At which order in the interaction does each density-matrix bound fail? H₃SiNH⁻ with Si–H2 and Si–H4 at 3.1 Å, (8e, 8o)

The model geometry is Cs, with these bond lengths in Å: Si–N 1.67; N–H1 1.02; Si–H2, Si–H4 1.55; Si–H3 1.52. Angles: H3–Si–N 110°, H2–Si–N 122°, H1–N–Si 114°. Dihedrals: H2–Si–N–H1 −62°, H3–Si–N–H1 180°. From there Si–H2 and Si–H4 are set to 3.1 Å, the pieces moving rigidly. H is the Coulomb Hamiltonian of 8 electrons in the 8 active orbitals of a ¹A′ CASSCF/cc-pVDZ solution, with 9 inner orbitals (7 a′, 2 a″) kept full. The orbitals listed are the canonical Hartree–Fock orbitals of this H. This finite model is defined by its integrals in double precision, and its lower bounds say nothing about the continuum.

Orbitals (Cs labels; main atomic weights):
1 (a′): σ(N–H1); N 2p 52%, H1 1s 39%
2 (a′): σ(Si–N); N 2p 55%, Si 3s 21%
3 (a′): σ(Si–H2, Si–H4); H2/H4 1s 51%, Si 3p 20%
4 (a″): σ(Si–H2, Si–H4); H2/H4 1s 82%, Si 3p 10%
5 (a′): σ*(Si–H2, Si–H4); H2/H4 1s 46%, Si 3p 22%, Si 3s 17%
6 (a″): σ*(Si–H2, Si–H4); Si 3p 55%, H2/H4 1s 17%, non-valence 14%
7 (a′): σ*(Si–N, N–H1); H1 1s 30%, N 2p 27%, non-valence 22%
8 (a′): σ*(N–H1); H1 1s 26%, N 2p 20%, Si 3p 15%, non-valence 26%

The determinant Φ with occupations |22220000⟩ lies at −345.4000 hartree. E is H's lowest singlet eigenvalue, in millihartree (mEh) from there, and −E will be called the correlation energy. Now let F be Φ's Fock operator and H(λ) = F + λ(H − F), with integrals again in double precision. E(λ) is its lowest singlet eigenvalue minus ⟨Φ|H(λ)|Φ⟩. How do the lower bounds on E(λ)/λ² depend on λ?

Energy bounds are rounded outwards (lower ones down, upper ones up). The gaps and percentages that follow come from the printed numbers.

⟨H⟩ is linear in the one- and two-electron density matrices (the moments), so its minimum under conditions that every state obeys is a lower bound, here certified in interval arithmetic. The minimizing moments are called the optimum. With annihilators a, occupations n = a†a and their total N, ⟨B†B⟩ ≥ 0 for any linear combination B of monomials aa (D), a†a† (Q) or a†a (G). For aaa (T1) or a†aa (T2), the three-electron terms cancel in ⟨B†B + BB†⟩ ≥ 0. The moments are spin-invariant, and obey the sum rules ⟨X(N − 8)⟩ = ⟨XS_z⟩ = 0 for X = 1 or a†a.

The orbital energies are −527, −314, −148, −106, 160, 344, 843, 859 mEh. As λ → 0, E/λ² tends to the MP2 energy. In it, moving electrons i,j → a,b gives −c(x² + y² − xy)/Δ, with the repulsion integrals x = (i,a|j,b) and y = (i,b|j,a), the rise Δ in orbital energies, and c = 1, 2 or 4 orderings of the indices. The largest terms are:
3,4 → 5,6: (3,5|4,6) = 66 and (3,6|4,5) = 49, so −4×(66² + 49² − 66×49)/758 = −18.6
4,4 → 5,5: (4,5|4,5) = 95, so −95²/532 = −17.0
3,3 → 5,5: (3,5|3,5) = 90, so −90²/616 = −13.1
1,1 → 7,8: (1,7|1,8) = −80, so −2×80²/2756 = −4.6
1,2 → 7,8: (1,7|2,8) = 30 and (1,8|2,7) = −29, so −4×(30² + 29² + 30×29)/2543 = −4.1
4,4 → 6,6: (4,6|4,6) = 59, so −59²/900 = −3.9
1,1 → 8,8: (1,8|1,8) = 100, so −100²/2772 = −3.6
From unrounded integrals, all terms add up to −93.34 (uncertified).

Bounds on E/λ², from above by the numerically exact full-CI state Ψ, with each gap as a share of that correlation energy. Pauli caps each spin orbital at one electron, and – was not solved.
λ | weight of Φ | upper | D+Pauli | DQ | DG | DQG | DQG+T1 | DQG+T1+T2
1/32 | 0.99990 | −94.477 | −82681 (87414%) | −326 (245%) | −98.76 (4.5%) | −97.25 (2.9%) | −95.090 (0.65%) | –
1/16 | 0.99957 | −95.648 | −41845 (43649%) | −322 (237%) | −100.01 (4.6%) | −98.46 (2.9%) | −96.256 (0.64%) | –
1/8 | 0.9982 | −98.0896 | −21406 (21723%) | −314 (220%) | −102.67 (4.7%) | −101.01 (3.0%) | −98.701 (0.62%) | −98.0906 (0.0010%)
1/4 | 0.9918 | −103.4061 | −11165 (10697%) | −301.9 (192%) | −108.67 (5.1%) | −106.68 (3.2%) | −104.084 (0.66%) | −103.4111 (0.0048%)
1/2 | 0.9571 | −116.0166 | −6032 (5099%) | −291.0 (151%) | −123.93 (6.8%) | −120.55 (3.9%) | −117.076 (0.91%) | −116.0499 (0.029%)
1 | 0.718 | −149.905 | −3477 (2219%) | −712 (375%) | −178.0 (19%) | −158.54 (5.8%) | −152.45 (1.7%) | −150.189 (0.19%)
2 | 0.028 | −226.801 | −2120 (835%) | −1168 (415%) | −259.2 (14%) | −241.84 (6.6%) | −232.95 (2.7%) | −228.746 (0.86%)
−1/2 | 0.9827 | −78.7036 | −9659 (12173%) | −474 (502%) | −83.10 (5.6%) | −81.90 (4.1%) | −79.762 (1.3%) | −78.7180 (0.018%)
−1 | 0.949 | −68.7765 | −5589 (8026%) | −1830 (2561%) | −73.84 (7.4%) | −72.89 (6.0%) | −70.627 (2.7%) | −68.8981 (0.18%)
seconds at λ = 1 | – | – | 0.09 | 0.1 | 0.2 | 0.2 | 0.5 | 3.9

If a gap in E goes as λᵖ, then doubling λ multiplies the gap in E/λ² by 2ᵖ⁻².
conditions | λ | p
D+Pauli | 1/32 to 1/16 | 2 + log₂(41749.352/82586.523) = 1.0
DQ | 1/32 to 1/16 | 2 + log₂(226.352/231.523) = 2.0
DG | 1/32 to 1/16 | 2 + log₂(4.362/4.283) = 2.0
DQG | 1/32 to 1/16 | 2 + log₂(2.812/2.773) = 2.0
DQG+T1 | 1/32 to 1/16 | 2 + log₂(0.608/0.613) = 2.0
DQG+T1+T2 | 1/4 to 1/2 | 2 + log₂(0.0333/0.0050) = 4.7
To judge by these couplings: D+Pauli fails already at first order; DQ, DG, DQG and DQG+T1 get the second-order (MP2) term wrong; DQG+T1+T2 has an error that falls much faster than λ².

An eigenvalue is the least value of a condition's mean square over B with coefficients of norm 1. These are uncertified, like the moments below (– if above −10⁻⁵).
λ | 1/8 | 1/4 | 1/2 | 1 | 2 | −1/2 | −1
G at the DQ optimum | −0.015 | −0.054 | −0.19 | −2.7 | −3.0 | −0.37 | −3.0
T1 at the DQG optimum | −0.00008 | −0.00035 | −0.0018 | −0.011 | −0.10 | −0.0012 | −0.0044
T2 at the DQG optimum | −0.00014 | −0.00072 | −0.0032 | −0.018 | −0.14 | −0.0021 | −0.0071

At λ = 1/4, the DQ optimum violates G, for example on orbitals 3, 4 [σ(Si–H2, Si–H4)] and 5, 6 [σ*(Si–H2, Si–H4)]. Take B₁ = a†₆↑a₄↑, B₂ = a†₃↑a₅↑ and B₃ = a†₃↓a₅↓.
rounded mean of | Ψ | DQ
B₁†B₁ = n₄↑(1−n₆↑) = n₄↑ − n₄↑n₆↑ | 0.9954 | 0.9951
B₂†B₂ = (1−n₃↑)n₅↑ = n₅↑ − n₃↑n₅↑ | 0.0024 | 0.0033
B₃†B₃ = (1−n₃↓)n₅↓ = n₅↓ − n₃↓n₅↓ | 0.0024 | 0.0033
B₁†B₂ = a†₄↑a₆↑a†₃↑a₅↑ = a†₃↑a†₄↑a₆↑a₅↑ | −0.0058 | −0.0683
B₁†B₃ = a†₄↑a₆↑a†₃↓a₅↓ = a†₃↓a†₄↑a₆↑a₅↓ | −0.0252 | −0.0717
B₂†B₃ = a†₅↑a₃↑a†₃↓a₅↓ = −a†₃↓a†₅↑a₅↓a₃↑ | 0.0003 | 0.0000
For B = B₁ + 5B₂ + 5B₃, the last column gives ⟨B†B⟩ = 0.9951 + 25×0.0033 + 25×0.0033 − 10×0.0683 − 10×0.0717 + 50×0.0000 = −0.2399, against 0.8204 in Ψ.

At λ = 1/4, the DQG optimum violates T1, for example on orbitals 2 [σ(Si–N)], 5 [σ*(Si–H2, Si–H4)], 7 [σ*(Si–N, N–H1)] and 8 [σ*(N–H1)]. Take B₁ = a₈↑a₅↑a₂↑ and B₂ = a₇↑a₅↑a₂↑ (braces are anticommutators).
rounded mean of | Ψ | DQG
{B₁†, B₁} = n₂↑n₅↑n₈↑ + (1−n₂↑)(1−n₅↑)(1−n₈↑) = 1 − n₂↑ − n₅↑ − n₈↑ + n₂↑n₅↑ + n₂↑n₈↑ + n₅↑n₈↑ | 0.00018 | 0.00015
{B₂†, B₂} = n₂↑n₅↑n₇↑ + (1−n₂↑)(1−n₅↑)(1−n₇↑) | 0.00016 | 0.00008
{B₁†, B₂} = [n₂↑n₅↑ − (1−n₂↑)(1−n₅↑)]a†₈↑a₇↑ = −(1 − n₂↑ − n₅↑)a†₈↑a₇↑ | −0.00013 | −0.00021
In the last column the cross term's size exceeds the Cauchy–Schwarz limit √(0.00015×0.00008) = 0.00011. For B = B₁ + B₂, ⟨B†B + BB†⟩ = 0.00015 + 0.00008 − 2×0.00021 = −0.00019, against 0.00008 in Ψ.

At λ = 1/4, the DQG optimum violates T2, for example on orbitals 3, 4 [σ(Si–H2, Si–H4)] and 6 [σ*(Si–H2, Si–H4)]. Take B₁ = a†₆↓a₆↑a₃↑ and B₂ = a†₄↓a₄↑a₃↑.
rounded mean of | Ψ | DQG
{B₁†, B₁} = n₃↑n₆↑(1−n₆↓) + (1−n₃↑)(1−n₆↑)n₆↓ = n₆↓ + n₃↑n₆↑ − n₃↑n₆↓ − n₆↑n₆↓ | 0.00131 | 0.00111
{B₂†, B₂} = n₃↑n₄↑(1−n₄↓) + (1−n₃↑)(1−n₄↑)n₄↓ | 0.00010 | −0.00001
{B₁†, B₂} = [n₃↑ + (1−n₃↑)]a†₄↓a†₆↑a₆↓a₄↑ = a†₄↓a†₆↑a₆↓a₄↑ | −0.00030 | −0.00033
The last column's −0.00001 for B₂ is already impossible, and the cross term makes it worse. For B = B₁ + 3B₂, ⟨B†B + BB†⟩ = 0.00111 − 9×0.00001 − 6×0.00033 = −0.00096, against 0.00041 in Ψ.

At λ = 2, the DQ optimum violates G, for example on orbitals 2 [σ(Si–N)], 4 [σ(Si–H2, Si–H4)] and 7 [σ*(Si–N, N–H1)]. Take B₁ = a†₄↑a₂↑ and B₂ = a†₄↑a₇↑.
rounded mean of | Ψ | DQ
B₁†B₁ = n₂↑(1−n₄↑) = n₂↑ − n₂↑n₄↑ | 0.395 | −0.131
B₂†B₂ = (1−n₄↑)n₇↑ = n₇↑ − n₄↑n₇↑ | 0.058 | −0.180
B₁†B₂ = (1 − n₄↑)a†₂↑a₇↑ | 0.033 | 0.646
The last column's −0.180 for B₂ is already impossible, and the cross term makes it worse. For B = B₁ − B₂, ⟨B†B⟩ = −0.131 − 0.180 − 2×0.646 = −1.603, against 0.387 in Ψ.

At λ = −1, the DG optimum violates Q, for example on orbitals 2 [σ(Si–N)], 4 [σ(Si–H2, Si–H4)] and 5, 6 [σ*(Si–H2, Si–H4)]. Take B₁ = a†₆↑a†₆↓, B₂ = a†₅↑a†₅↓, B₃ = a†₄↑a†₄↓ and B₄ = a†₂↑a†₂↓.
rounded mean of | Ψ | DG
B₁†B₁ = (1−n₆↑)(1−n₆↓) = 1 − n₆↑ − n₆↓ + n₆↑n₆↓ | 0.9857 | 0.9857
B₂†B₂ = (1−n₅↑)(1−n₅↓) = 1 − n₅↑ − n₅↓ + n₅↑n₅↓ | 0.9604 | 0.9573
B₃†B₃ = (1−n₄↑)(1−n₄↓) = 1 − n₄↑ − n₄↓ + n₄↑n₄↓ | 0.0167 | 0.0171
B₄†B₄ = (1−n₂↑)(1−n₂↓) = 1 − n₂↑ − n₂↓ + n₂↑n₂↓ | 0.0041 | 0.0052
B₁†B₂ = a₆↓a₆↑a†₅↑a†₅↓ = a†₅↑a†₅↓a₆↓a₆↑ | 0.0097 | 0.0117
B₁†B₃ = a₆↓a₆↑a†₄↑a†₄↓ = a†₄↑a†₄↓a₆↓a₆↑ | 0.0576 | 0.0594
B₁†B₄ = a₆↓a₆↑a†₂↑a†₂↓ = a†₂↑a†₂↓a₆↓a₆↑ | 0.0118 | 0.0334
B₂†B₃ = a₅↓a₅↑a†₄↑a†₄↓ = a†₄↑a†₄↓a₅↓a₅↑ | 0.1118 | 0.1181
B₂†B₄ = a₅↓a₅↑a†₂↑a†₂↓ = a†₂↑a†₂↓a₅↓a₅↑ | 0.0441 | 0.0564
B₃†B₄ = a₄↓a₄↑a†₂↑a†₂↓ = a†₂↑a†₂↓a₄↓a₄↑ | 0.0057 | 0.0043
For B = B₁ + 2B₂ − 9B₃ − 8B₄, the last column gives ⟨B†B⟩ = 0.9857 + 4×0.9573 + 81×0.0171 + 64×0.0052 + 4×0.0117 − 18×0.0594 − 16×0.0334 − 36×0.1181 − 32×0.0564 + 144×0.0043 = −0.4612, against 0.6404 in Ψ.

The DQ gap is 20 times the DG gap with repulsion (λ = 1), and 348 times it with attraction (λ = −1).